Contact forces on a line: energy bounds for AAB, AAC and AABC with masses 1 : 1 : 4

Particles on a continuous line, at zero total momentum, have H = Σpᵢ²/2mᵢ − Σgᵢⱼ δ(xᵢ − xⱼ), with ħ = 1, masses m_A = 1, m_B = 1 and m_C = 4, and couplings g_AA = 0, g_AB = 3, g_AC = 1 and g_BC = 1. Like particles are bosons. Bound the bottom E of the spectrum of AAB, AAC and AABC, and test its stability.

Bounds given as decimals are rounded outwards (lower ones down, upper ones up), and decimal values of ε down. Percentages come from the printed numbers.

Pairs. If the kinetic energy is shared out as Σaᵢⱼpᵢⱼ², with pᵢⱼ conjugate to xᵢ − xⱼ, each attractive pair contributes at least −g²/4a. With μ the reduced mass, the naive a = 1/[2μ(N − 1)], for N particles, drops the pairs' overall motion, and Hall and Post's a = (mᵢ + mⱼ)/(2μΣm) does not. Their optimized version also mixes spectators' momenta into each pᵢⱼ (particles are numbered alphabetically). Percentages are gaps to the best upper bound, relative to its size.
For AAB, the attractive pairs AB get a = 1/2 and E ≥ 2 × (−9/2) = −9 (93%), or a = 2/3 and E ≥ 2 × (−27/8) = −27/4 (44%). With p₁₃ = (p₁ − p₃)/2 − (19/82)p₂, the shares can be a = 0.9325, rounded down, and E ≥ −4.826 (3.3%).
For AAC, the attractive pairs AC get a = 5/16 and E ≥ 2 × (−4/5) = −8/5 (99%), or a = 25/48 and E ≥ 2 × (−12/25) = −24/25 (19%). With p₁₃ = (p₁ − p₃)/2 − (75/188)p₂, the shares can be a = 0.6186, rounded down, and E ≥ −0.8083 (0.55%).
For AABC, the attractive pairs AB, AC and BC get a = (1/3, 5/24, 5/24) and E ≥ 2 × (−27/4) + 2 × (−6/5) − 6/5 = −171/10 (125%), or a = (2/7, 25/56, 25/56) and E ≥ 2 × (−63/8) + 2 × (−14/25) − 14/25 ≥ −17.430 (129%). With p₁₃ = (p₁ − p₃)/2 − (4/21)p₂ − (1/14)p₄, p₁₄ = (p₁ − p₄)/2 − (4/21)p₂ − (1/14)p₃ and p₃₄ = (p₃ − p₄)/2, the shares can be a = (0.77177, 0.27515, 0.24041), rounded down, and E ≥ −8.688 (14%).

Orderings. Cut space into the orderings of the particles, and split each contact's g into shares y and y′ for the two orderings that meet there. In one ordering, give the particles numbers u that step up by y from left to right. Completing the squares |∂ᵢΨ + 2mᵢuᵢΨ|², with Σmu shifted to 0, absorbs those shares and leaves the energy ε = −2[Σmu² − (Σmu)²/Σm], so E ≥ min ε. One choice is y = g/2. Another is Barta's, 2mᵢuᵢ = −∂ᵢ ln ψ for ψ = exp(−Σκᵢⱼ|xᵢ − xⱼ|) with κ = μg, and then ε is ψ's local energy. Mirror images are counted together.
For AAB, κ = 0 (AA) and 3/2 (AB).
ordering | ε for y = g/2 | 2mu from ψ | its ε
AAB | −3 | −3/2, −3/2, 3 | −27/4
ABA | −9 | −3/2, 0, 3/2 | −9/4
Halving is limited by ABA, where u = (0, 3/2, 3) and E ≥ −2[45/4 − (9/2)²/3] = −9 (93%). Barta's choice is limited by AAB, and gives E ≥ −27/4 (44%).
For AAC, κ = 0 (AA) and 4/5 (AC).
ordering | ε for y = g/2 | 2mu from ψ | its ε
AAC | −2/3 | −4/5, −4/5, 8/5 | −24/25
ACA | −1 | −4/5, 0, 4/5 | −16/25
Halving is limited by ACA, where u = (0, 1/2, 1) and E ≥ −2[2 − 3²/6] = −1 (24%). Barta's choice is limited by AAC, and gives E ≥ −24/25 (19%).
For AABC, κ = 0 (AA), 3/2 (AB), 4/5 (AC) and 4/5 (BC).
ordering | ε for y = g/2 | 2mu from ψ | its ε
AABC | −75/7 | −23/10, −23/10, 11/5, 12/5 | −8.430
AACB | −10/7 | −23/10, −23/10, 4/5, 19/5 | −12.590
ABAC | −159/7 | −23/10, −4/5, 7/10, 12/5 | −3.930
ABCA | −55/7 | −23/10, −4/5, 4/5, 23/10 | −5.690
ACAB | −55/7 | −23/10, −4/5, −7/10, 19/5 | −10.190
BAAC | −45/7 | −19/5, 7/10, 7/10, 12/5 | −8.430
Halving is limited by ABAC, where u = (0, 3/2, 3, 7/2) and E ≥ −2[241/4 − (37/2)²/7] = −159/7 (199%). Barta's choice is limited by AACB, and gives E ≥ −12.590 (66%).

Best shares. Maximizing min ε, with y + y′ ≥ g at each contact, is a convex problem, whose solution is rounded here. The last column compares its multipliers with the orderings' probabilities in the best one-term trial state, each rounded so that they add up to 1. For AAB:
ordering | y | ε | probability
AAB | 0, 1.9 | −4.814 | 0.634 / 0.548
ABA | 1.1, 1.1 | −4.840 | 0.366 / 0.452
So E ≥ −4.840, and with six decimals in y, E ≥ −4.824 (3.2%, 0.05 s).
For AAC:
ordering | y | ε | probability
AAC | 0, 0.55 | −0.8067 | 0.551 / 0.525
ACA | 0.45, 0.45 | −0.8100 | 0.449 / 0.475
So E ≥ −0.8100, and with six decimals in y, E ≥ −0.8082 (0.53%, 0.01 s).
For AABC:
ordering | y | ε | probability
AABC | 0, 1.91, −0.35 | −7.788 | 0.144 / 0.149
AACB | 0, 1.03, 1.35 | −7.745 | 0.157 / 0.123
ABAC | 0.98, 1.09, −0.05 | −7.741 | 0.152 / 0.197
ABCA | 1.15, 0.5, 1.05 | −7.805 | 0.219 / 0.228
ACAB | 0.84, −0.03, 1.85 | −7.780 | 0.194 / 0.163
BAAC | 2.02, 0, 0.16 | −7.822 | 0.134 / 0.140
So E ≥ −7.822, and with six decimals in y, E ≥ −7.781 (2.3%, 0.03 s).

Upper bounds. The state exp(−Σ c × gap between neighbours) is continuous if each rate c depends only on the two groups that the gap separates, and an ordering then has weight Π1/c, as does its mirror image.
For AAB, ψ has c = 3/2 (A|AB) and 3 (B|AA), and the weighted mean of its ε gives E ≤ −9/2. Rates (1.7, 2.8) give −4.633, and a sum of six such terms gives −4.673 (0.2 s).
For AAC, ψ has c = 4/5 (A|AC) and 8/5 (C|AA), and the weighted mean of its ε gives E ≤ −4/5. Rates (0.83, 1.5) give −0.8023, and a sum of six such terms gives −0.8039 (0.1 s).
For AABC, ψ has c = 23/10 (A|ABC), 19/5 (B|AAC), 12/5 (C|AAB), 23/5 (AA|BC) and 31/10 (AB|AC), and the weighted mean of its unrounded ε gives E ≤ −7.407. Rates (2.5, 3.5, 2.9, 4.5, 3.4) give −7.559, and a sum of six such terms gives −7.604 (1.4 s).

Result. The same method bounds the fragments, whose energies are the break-up thresholds. For AAB, −4.824 ≤ E ≤ −4.673. The thresholds obey E(AB) ≥ −9/4 and E(AA) ≥ 0, so AAB is stable by at least 2.4. For AAC, −0.8082 ≤ E ≤ −0.8039. The thresholds obey E(AC) ≥ −2/5 and E(AA) ≥ 0, so AAC is stable by at least 0.40. For AABC, −7.781 ≤ E ≤ −7.604. The thresholds obey E(AAB) ≥ −4.824, E(ABC) ≥ −3.835, E(AC) + E(AB) ≥ −2.650 and E(AAC) ≥ −0.809, and the rest are no lower than the last, so AABC is stable by at least 2.7.